Is there a gap in a chain of 3 species with biased exchange?

Each site of an infinite chain has the states |0⟩, |1⟩, |2⟩, and H = Σhᵢ, where hᵢ acts on 2 consecutive sites as P₁ + P₂ + P₃, with orthogonal projectors on
P₁: 3|01⟩ − |10⟩
P₂: |02⟩ − 4|20⟩
P₃: |12⟩ − 2|21⟩
Bound Δ, the infimum of the positive spectrum over all finite defects and domain walls between zero-energy states.

All bounds are rounded outwards (lower ones down, upper ones up). The percentage after “at least” comes from the printed bounds, and is rounded down.

The moves conserve the counts N(1) and N(2). Up to period 3, the repeating patterns on which no term acts are 0, 1 and 2.

Upper bounds. H maps a finite defect in such patterns only to other shapes and positions of it, and any positive level among these is at least Δ (z is the Bloch phase per step, tried at ±1). A search of hundreds of defects for low levels gave these examples:
- …000 2 000… only hops, in steps of 1. On it 17H = 17 − 4z − 4z⁻¹. At z = 1 this is 9/17.
- …000 1 000… only hops, in steps of 1. On it 10H = 10 − 3z − 3z⁻¹. At z = 1 this is 2/5.
- …111 2 111… only hops, in steps of 1. On it 5H = 5 − 2z − 2z⁻¹. At z = 1 this is 1/5.

On 3 sites, h₁+h₂ splits the strings on which it acts into connected classes:
001 010 100 (and 1 more with this spectrum): [[9,−3,0], [−3,10,−3], [0,−3,1]]/10, eigenvalues 0, 7/10, 13/10
002 020 200 (and 1 more with this spectrum): [[1,−4,0], [−4,17,−4], [0,−4,16]]/17, eigenvalues 0, 13/17, 21/17
012 021 102 120 201 210: [[187,−68,−51,0,0,0], [−68,146,0,0,−40,0], [−51,0,27,−40,0,0], [0,0,−40,194,0,−68], [0,−40,0,0,313,−51], [0,0,0,−68,−51,153]]/170, characteristic polynomial x(x − 2)(425x² − 850x + 351)², eigenvalues 0, (85 − √1258)/85 (×2), (85 + √1258)/85 (×2), 2
112 121 211 (and 1 more with this spectrum): [[1,−2,0], [−2,5,−2], [0,−2,4]]/5, eigenvalues 0, 3/5, 7/5

Lower bounds. Let εₘ be the least nonzero level of m consecutive terms with open ends. Terms more than 1 apart commute, so their products are ≥ 0, and ‖h‖ ≤ 1. Squaring the block and adding its translates, as Knabe did, then gives Δ ≥ (mεₘ − 1)/(m − 1). Gosset and Mozgunov's weights j(m + 1 − j) on the terms give (28/27)(ε₆ − 3/28) at m = 6. A semidefinite program also finds a γ for which H² − γH splits into positive m-term pieces and positive distant products, so Δ ≥ γ.
m | largest matrix | εₘ ≥ | in the class of | Knabe | Gosset–Mozgunov | unknowns in the program | γ | seconds
2 | 6 | 0.5827 | 012 | 0.1654 | 0.1654 | 3 | 0.199999 | 0.02
3 | 12 | 0.4207 | 0112 | 0.131 | 0.167 | – | not run | <0.01
4 | 30 | 0.3434 | 01112 | 0.124 | 0.170 | – | not run | 0.01
5 | 90 | 0.3008 | 011112 | 0.126 | 0.172 | – | not run | 0.03
6 | 210 | 0.2747 | 0111112 | 0.129 | 0.173 | – | not run | 0.1

A short certificate, checked exactly, is M = {h₁,h₂} + ΣᵢΣ_P aᵢ(P) Pᵢ ≥ 0, where h = ΣP:
projector | a₁, a₂ | 1 − Σa
P₁ | 1/2, 3/10 | 1/5
P₂ | 1/3, 7/15 | 1/5
P₃ | 2/5, 2/5 | 1/5
The anticommutators have total weight 1 at distance 1, as in H², and farther terms commute and have products ≥ 0. So the translates of M add up to at most H² − (1/5)H, and Δ ≥ 1/5. On each class of connected states on which a term acts, M is
001 010 100 (and 1 more with this spectrum): [[27,−36,9], [−36,66,−18], [9,−18,5]]/100, characteristic polynomial x(5000x² − 4900x + 273), eigenvalues 0, 0.0593, 0.921
002 020 200 (and 1 more with this spectrum): [[119,−536,240], [−536,2469,−1300], [240,−1300,1360]]/4335, eigenvalues 0, 0.120, 0.791
012 021 102 120 201 210: [[4539,−2772,−1161,360,480,0], [−2772,2212,612,0,−2440,360], [−1161,612,455,−920,0,480], [360,0,−920,4568,612,−2940], [480,−2440,0,612,11617,−3123], [0,360,480,−2940,−3123,2601]]/5100, eigenvalues 0, 0.00491, 0.0148, 1.20, 1.22, …
112 121 211 (and 1 more with this spectrum): [[2,−6,4], [−6,18,−12], [4,−12,8]]/25, eigenvalues 0 (×2), 28/25

The certificate meets the last defect's level, so Δ = 1/5 exactly. The level ε₆ exceeds Δ by at least 37%.